Matching powers in a factorization for a four-term power-law potential in three dimensions

(a) A particle in three dimensions has H = −∇² + V with V = r⁴/4 − r²/2 − 2r + 2/r (ħ²/2m = 1). E₀ is its lowest energy with angular momentum ℓ = 1. Choose the factorization so as to cancel as much of V as possible. Does it give E₀ exactly?
(b) As in (a), with V = r⁴/4 − 3r²/2 − 2r + 6/r.
(c) As in (a), with V = r⁴/4 − 3r² − 2r + 12/r.

Bounds are rounded outwards (lower ones down, upper ones up). Gaps and percentages come from the rounded numbers as printed.

(a) Writing ψ = rYf(r), with Y a spherical harmonic, makes f a radial function in 5 dimensions, with ∇²f = f″ + 4f′/r and weight r⁴.

For real W(r), integrating ‖f′ + Wf‖² by parts gives H = A†A + U, with A = d/dr + W and U = V + div W − W², where div W = W′ + 4W/r (it is enough to treat f that vanish near r = 0). As A†A ≥ 0, E₀ ≥ inf U, and a number lies under U if the difference can be written with no negative term. Take W = ar² + br + k, and cancel the coefficients in U of
  r⁴: 1/4 − a² = 0, take a = 1/2
  r³: −2ab = −b = 0, so b = 0
  r²: −2ak − b² − 1/2 = −k − 1/2 = 0, so k = −1/2

With W = r²/2 − 1/2,
  div W = 3r − 2/r and W² = r⁴/4 − r²/2 + 1/4
  U = r − 1/4
  U + 1/4 = r ≥ 0
so E₀ ≥ −1/4 = −0.25, though not with equality, as U isn't constant.

It pays to cancel less. For W = 2r²/5,
  div W = 12r/5 and W² = 4r⁴/25
  U = 9r⁴/100 − r²/2 + 2r/5 + 2/r
  r(U − 13/12) = 9r⁵/100 − r³/2 + 2r²/5 − 13r/12 + 2 = (r − 5/3)²(9r³/100 + 3r²/10 + r/4 + 1/15) + (1/3)(r − 7/3)² ≥ 0
so E₀ ≥ 13/12 > 1.08.

Upper bound. The mean energy of any trial state is at least E₀. The state f = e^(−a²r²/2) has ⟨rⁿ⁺²⟩/⟨rⁿ⟩ = (n + 5)/(2a²) and ⟨r⟩ = 8/(3√π·a), and kinetic energy 5a²/2. So ⟨H⟩ = 5a²/2 + 35/(16a⁴) − 5/(4a²) − 16/(3√π·a) + 8a/(3√π), which has a minimum near a = 0.927, and a = 1 gives E₀ ≤ 5/2 + 35/16 − 5/4 − 16/(3√π) + 8/(3√π) = 55/16 − 8/(3√π) < 1.94.

A more flexible state does better. Take f = (1 − r/4)φ with φ = r^(7/2) e^(−3r), so that f′/φ = 3r/4 − 33/8 + 7/(2r). Averaging over the normalized φ², ⟨rⁿ⁺¹⟩/⟨rⁿ⟩ = (n + 12)/6, so ⟨1/r²⟩ = 18/55, ⟨1/r⟩ = 6/11, ⟨r⟩ = 2, ⟨r²⟩ = 13/3, ⟨r³⟩ = 91/9, ⟨r⁴⟩ = 455/18, ⟨r⁵⟩ = 1820/27 and ⟨r⁶⟩ = 15470/81. Then
  norm = ⟨r²/16 − r/2 + 1⟩ = 13/48 − 1 + 1 = 13/48
  kinetic = ⟨9r²/16 − 99r/16 + 1425/64 − 231/(8r) + 49/(4r²)⟩ = 39/16 − 99/8 + 1425/64 − 63/4 + 441/110 = 2067/3520
  potential = ⟨r⁶/64 − r⁵/8 + 7r⁴/32 + r³/8 + r²/2 − 15r/8 − 1 + 2/r⟩ = 7735/2592 − 455/54 + 3185/576 + 91/72 + 13/6 − 15/4 − 1 + 12/11 = −8027/57024
and E₀ ≤ (2067/3520 − 8027/57024)/(13/48) = 2893/1755 < 1.65.

So 1.08 ≤ E₀ ≤ 1.65, a gap of 18% of the height above the bottom of the well (3.10). Numerically (uncertified) E₀ ≈ 1.503. On the same scale the lower bounds −0.25 and 1.08 miss it by 57% and 14%, and the upper bounds 1.94 and 1.65 by 14% and 4.7%.

(b) Take W = ar² + br + k, and cancel the coefficients in U of
  r⁴: 1/4 − a² = 0, take a = 1/2
  r³: −2ab = −b = 0, so b = 0
  r²: −2ak − b² − 3/2 = −k − 3/2 = 0, so k = −3/2

With W = r²/2 − 3/2,
  div W = 3r − 6/r and W² = r⁴/4 − 3r²/2 + 9/4
  U = r − 9/4
  U + 9/4 = r ≥ 0
so E₀ ≥ −9/4 = −2.25, though not with equality, as U isn't constant.

It pays to cancel less. For W = r²/4,
  div W = 3r/2 and W² = r⁴/16
  U = 3r⁴/16 − 3r²/2 − r/2 + 6/r
  r(U + 63/50) = 3r⁵/16 − 3r³/2 − r²/2 + 63r/50 + 6 = (r − 9/4)²(3r³/16 + 27r²/32 + 345r/256 + 75/256) + (r − 17/8)² + 599r/102400 + 5/4096 ≥ 0
so E₀ ≥ −63/50 = −1.26.

Upper bound. Take f = φ = r¹⁰ e^(−6r), so that f′/φ = 10/r − 6. Averaging over the normalized φ², ⟨rⁿ⁺¹⟩/⟨rⁿ⟩ = (n + 25)/12, so ⟨1/r²⟩ = 6/23, ⟨1/r⟩ = 1/2, ⟨r⟩ = 25/12, ⟨r²⟩ = 325/72 and ⟨r⁴⟩ = 2275/96. Then
  kinetic = ⟨36 − 120/r + 100/r²⟩ = 36 − 60 + 600/23 = 48/23
  potential = ⟨r⁴/4 − 3r²/2 − 2r + 6/r⟩ = 2275/384 − 325/48 − 25/6 + 3 = −773/384
and E₀ ≤ 48/23 − 773/384 = 653/8832 < 0.08.

So −1.26 ≤ E₀ ≤ 0.08, a gap of 45% of the height above the bottom of the well (2.99). Numerically (uncertified) E₀ ≈ −0.110. On the same scale the lower bounds −2.25 and −1.26 miss it by 72% and 38%, and the upper by 6.4%.

(c) Take W = ar² + br + k, and cancel the coefficients in U of
  r⁴: 1/4 − a² = 0, take a = 1/2
  r³: −2ab = −b = 0, so b = 0
  r²: −2ak − b² − 3 = −k − 3 = 0, so k = −3

With W = r²/2 − 3,
  div W = 3r − 12/r and W² = r⁴/4 − 3r² + 9
  U = r − 9
  U + 9 = r ≥ 0
so E₀ ≥ −9, though not with equality, as U isn't constant.

It pays to cancel less. For W = r²/2 − r/32 − 11/4,
  div W = 3r − 5/32 − 11/r and W² = r⁴/4 − r³/32 − 2815r²/1024 + 11r/64 + 121/16
  U = r³/32 − 257r²/1024 + 53r/64 − 247/32 + 1/r
  r(U + 19/3) = r⁴/32 − 257r³/1024 + 53r²/64 − 133r/96 + 1 = (r − 2)²[(1/32)(r − 129/64)² + 7613/393216] + (325/6144)(r − 14/5)² ≥ 0
so E₀ ≥ −19/3 > −6.334.

Upper bound. Take f = φ = r²¹ e^(−9r), so that f′/φ = 21/r − 9. Averaging over the normalized φ², ⟨rⁿ⁺¹⟩/⟨rⁿ⟩ = (n + 47)/18, so ⟨1/r²⟩ = 18/115, ⟨1/r⟩ = 9/23, ⟨r⟩ = 47/18, ⟨r²⟩ = 188/27 and ⟨r⁴⟩ = 115150/2187. Then
  kinetic = ⟨81 − 378/r + 441/r²⟩ = 81 − 3402/23 + 7938/115 = 243/115
  potential = ⟨r⁴/4 − 3r² − 2r + 12/r⟩ = 57575/4374 − 188/9 − 47/9 + 108/23 = −830213/100602
and E₀ ≤ 243/115 − 830213/100602 < −6.139.

So −6.334 ≤ E₀ ≤ −6.139, a gap of 6.1% of the height above the bottom of the well (3.22). Numerically (uncertified) E₀ ≈ −6.3182. On the same scale the lower bounds −9.000 and −6.334 miss it by 83% and 0.49%, and the upper by 5.6%.